Chiral two-photon Rabi model: fourth level of a sector

A doublet (σz = ±1, σ₊ = σ₋† = |↑⟩⟨↓|) couples to untruncated oscillators a and b. In units of a's quantum,
H = a†a + 2b†b + 2.5σz + 0.6(a²σ₊ + a†²σ₋) + 0.6(b†²σ₊ + b²σ₋).
Enclose the fourth-lowest eigenvalue E among the states that H connects to |0,0,↓⟩ (no quanta in a, none in b).

Bounds are rounded outwards (lower ones down, upper ones up). Gaps and percentage errors come from the printed numbers.

a²σ₊ annihilates |0,0,↓⟩, and b†²σ₊ and a†²σ₋ alternately generate |0,0,↓⟩, |0,2,↑⟩, |2,2,↓⟩, |2,4,↑⟩, |4,4,↓⟩, …. In this chain d(n) = ⟨n|H|n⟩ and β(n) = ⟨n−1|H|n⟩², counting sites from 0.
|2j,2j,↓⟩: d(2j) = 2j + 2(2j) − 2.5 = 6j − 2.5, β(2j) = 0.36(2j)(2j−1).
|2j,2j+2,↑⟩: d(2j+1) = 2j + 2(2j+2) + 2.5 = 6j + 6.5, β(2j+1) = 0.36(2j+2)(2j+1).
Thus d = −2.5, 6.5, 3.5, 12.5, 9.5, 18.5, 15.5, 24.5, … and β = 0, 0.72, 0.72, 4.32, 4.32, 10.8, 10.8, 20.16, ….

For any weight q > 0, a link can lower the energy by at most qψ(n)² + (β/q)ψ(n−1)², by a completed square. So H ≥ diag R, with R(n) = d(n) − q(n) − β(n+1)/q(n+1) and q(0) = 0. For the tail, q(2j) = 2j and q(2j+1) = 1.5(2j+2) give
R(2j) = 6j − 2.5 − 2j − 0.24(2j+1) = 3.52j − 2.74,
R(2j+1) = 6j + 6.5 − 1.5(2j+2) − 0.36(2j+1) = 2.28j + 3.14.
Beyond site 9, R(n) ≥ R(11) = 14.54 ≥ x = 7.624, so there the pivots of H − x, eliminated inwards by p(n) = d(n) − x − β(n+1)/p(n+1), are at least q(n). From q(10) = 10, rounding down:
p(9): 22.876 − 32.4/10 → 19.636
p(8): 13.876 − 32.4/19.636 → 12.225
p(7): 16.876 − 20.16/12.225 → 15.226
p(6): 7.876 − 20.16/15.226 → 6.551
p(5): 10.876 − 10.8/6.551 → 9.227
p(4): 1.876 − 10.8/9.227 → 0.705
p(3): 4.876 − 4.32/0.705 → −1.252
p(2): −4.124 + 4.32/1.252 → −0.674
p(1): −1.124 + 0.72/0.674 → −0.056
p(0): −10.124 + 0.72/0.056 → 2.733
With three negative pivots, Sylvester's law of inertia allows at most three levels below x, so E ≥ 7.624.

Cutting the chain after site 9 can only raise each level (Ritz). At x = 7.626, rounding up:
p(9): 22.874 → 22.874
p(8): 13.874 − 32.4/22.874 → 12.458
p(7): 16.874 − 20.16/12.458 → 15.256
p(6): 7.874 − 20.16/15.256 → 6.553
p(5): 10.874 − 10.8/6.553 → 9.226
p(4): 1.874 − 10.8/9.226 → 0.704
p(3): 4.874 − 4.32/0.704 → −1.262
p(2): −4.126 + 4.32/1.262 → −0.702
p(1): −1.126 + 0.72/0.702 → −0.1
p(0): −10.126 + 0.72/0.1 → −2.926
Four are negative, so E < 7.626.

Likewise, with more digits and enough sites to converge, for levels 1 to 5:
level | uncoupled | lower | upper
1 | −2.5 | −2.5804 | −2.5803
2 | 3.5 | 2.8279 | 2.8280
3 | 6.5 | 6.7356 | 6.7357
4 | 9.5 | 7.6248 | 7.6249
5 | 12.5 | 12.0657 | 12.0658
Levels 3 and 4 stay at least 0.889 apart.

Levels 3 to 5 have the mean spacing D ≈ 2.67. Each row is a separate certificate, whose pivots keep more digits than the worked ones.
last site kept | lower (pivots) | upper (chain cut there) | gap/D | time
3 | 4.30 (tail) | 12.97 | 3.2 | 4 ms
4 | 7.59 | 8.61 | 0.38 | 4 ms
6 | 7.615 | 7.651 | 0.013 | 4 ms
8 | 7.62465 | 7.62520 | 2.1e-4 | 4 ms
10 | 7.6248290 | 7.6248340 | 1.9e-6 | 4 ms
12 | 7.624830824 | 7.624830858 | 1.3e-8 | 4 ms
(tail): set by the least R further out.

The uncertified eigenvector's largest weights are 74.3% on |4,4,↓⟩, 9.4% on |4,6,↑⟩ and 8.5% on |2,4,↑⟩, with ⟨a†a⟩ ≈ 3.74, ⟨b†b⟩ ≈ 4.14 and ⟨σz⟩ ≈ −0.596. Second-order perturbation theory about site 4 gives 9.5 − 4.32/3 − 10.8/9 ≈ 6.860, which is too low by 29% of D.